Slowest relaxation of a stirred mixture of 3 species

N particles react by
2A ⇌ 2B, k = 8 forward, 2 back
2A ⇌ 2C, k = 2 forward, 2 back
A + B ⇌ A + C, k = 3 forward, 6 back
A + B ⇌ 2B, k = 6 forward, 3 back
A + B ⇌ 2C, k = 1 forward, 2 back
2B ⇌ 2C, k = 3 forward, 12 back
at rates k·nn′/N, or k·n(n − 1)/N for like reactants. Bound the master equation's least nonzero decay rate Δ, over all compositions, as N → ∞.

All bounds are rounded outwards (lower ones down, upper ones up). The percentage width comes from the printed bounds.

Write dp/dt = −Hp/N. Detailed balance holds at A:B:C = 1:2:1, so H is similar to a sum of positive terms hᵢⱼ, one for each pair of particles. Two particles: H = [[20,0,0,−4,−4], [0,10,−6,−6,−4], [0,−3,6,0,0], [−16,−6,0,16,−24], [−4,−1,0,−6,32]] on AA,AB,AC,BB,CC; and H = 0 on any other pair. So a pair term has norm at most 38.472.

Upper bounds. The fractions obey a′ = −20a² − 7ab + 7b² + 6c², b′ = 16a² + 2ab + 6ac − 13b² + 26c², c′ = 4a² + 5ab − 6ac + 6b² − 32c². Near an equilibrium, linear observables are eigenfunctions up to an error of order 1/√N, so each nonzero eigenvalue x of the linearized dynamics is at least Δ. Its matrix is minus the Jacobian. For example, by composition A:B:C,
1:2:1 has [[54,−21,−12], [−42,50,−58], [−12,−29,70]]/4, x(2x² − 87x + 909) = 0, so Δ ≤ (87 − 3√33)/4 ≤ 17.4416.

Lower bounds. H² sums products of pair terms that coincide (≥ 0), share one particle (T) or are disjoint (R ≥ 0). If T + tR ≥ κH for n particles and some fixed t, averaging over the n-subsets of N particles gives T + tR(n − 3)/(N − 3) ≥ κH(N − 2)/(n − 2). For large N the left side is at most H², so Δ ≥ κ/(n − 2). For n = 3, κ is the least generalized eigenvalue away from the zero mode. On the class of connected states on which H acts:
AAA,AAB,AAC,ABB,ABC,ACC,BBB,BBC,BCC,CCC: H = [[60,0,0,−4,0,−4,0,0,0,0], [0,40,−12,−6,0,−4,−12,0,−4,0], [0,−6,32,0,0,0,0,−4,0,−12], [−48,−12,0,36,−6,−24,−18,0,−4,0], [0,0,0,−6,16,−12,0,−6,0,−12], [−12,−2,0,−6,−3,44,0,0,0,0], [0,−16,0,−12,0,0,48,0,−24,0], [0,0,−16,0,−6,0,0,16,0,−72], [0,−4,0,−2,0,0,−18,0,32,0], [0,0,−4,0,−1,0,0,−6,0,96]], T = [[2400,0,0,−240,36,−208,72,0,16,0], [0,1164,−672,−204,48,−168,−516,48,136,144], [0,−336,620,18,8,12,72,0,24,−912], [−2880,−408,72,1148,−144,−544,−900,36,232,72], [432,96,32,−144,164,−384,54,12,12,−840], [−624,−84,12,−136,−96,876,132,0,32,0], [576,−688,192,−600,36,352,1644,0,−744,0], [0,96,0,36,12,0,0,288,0,−4608], [96,136,48,116,6,64,−558,0,292,0], [0,24,−304,6,−70,0,0,−384,0,6144]], κ = −8.350
That proves nothing.

Lower bounds on Δ as n grows. Knabe's version uses only the n-particle gap ε and the pair term's norm, and the other columns are κ/(n − 2):
n | largest matrix | gap ε of H ≥ | Knabe (ε − 38.472)/(n − 2) | t = 0 | t = 1 | t = 100 | seconds
3 | 10 | 6.159 | none | fails (≈ −8.3) | fails (≈ −8.3) | fails (≈ −8.3) | 0.02
4 | 15 | 13.68 | none | fails (≈ −3.7) | 0.525 | 11.1 | 0.02
5 | 21 | 23.64 | none | fails (≈ −0.21) | 3.94 | 17.32 | 0.03
7 | 36 | 51.23 | 2.5516 | 1.98 | 8.01 | 17.396 | 0.03
10 | 66 | 111.8 | 9.166 | 3.15 | 12.6 | 17.416 | 0.04
15 | 136 | 237.9 | 15.3 | 3.91 | 16.2 | 17.427 | 0.08
25 | 351 | 412.6 | 16.2 | 4.43 | 16.80 | 17.4337 | 0.6

So 17.4337 ≤ Δ ≤ 17.4416, a width of 0.045% of the upper bound. A worst state (uncertified) at n = 25, t = 100 has mean composition 27:48:25%, against 25:50:25% for the best equilibrium above.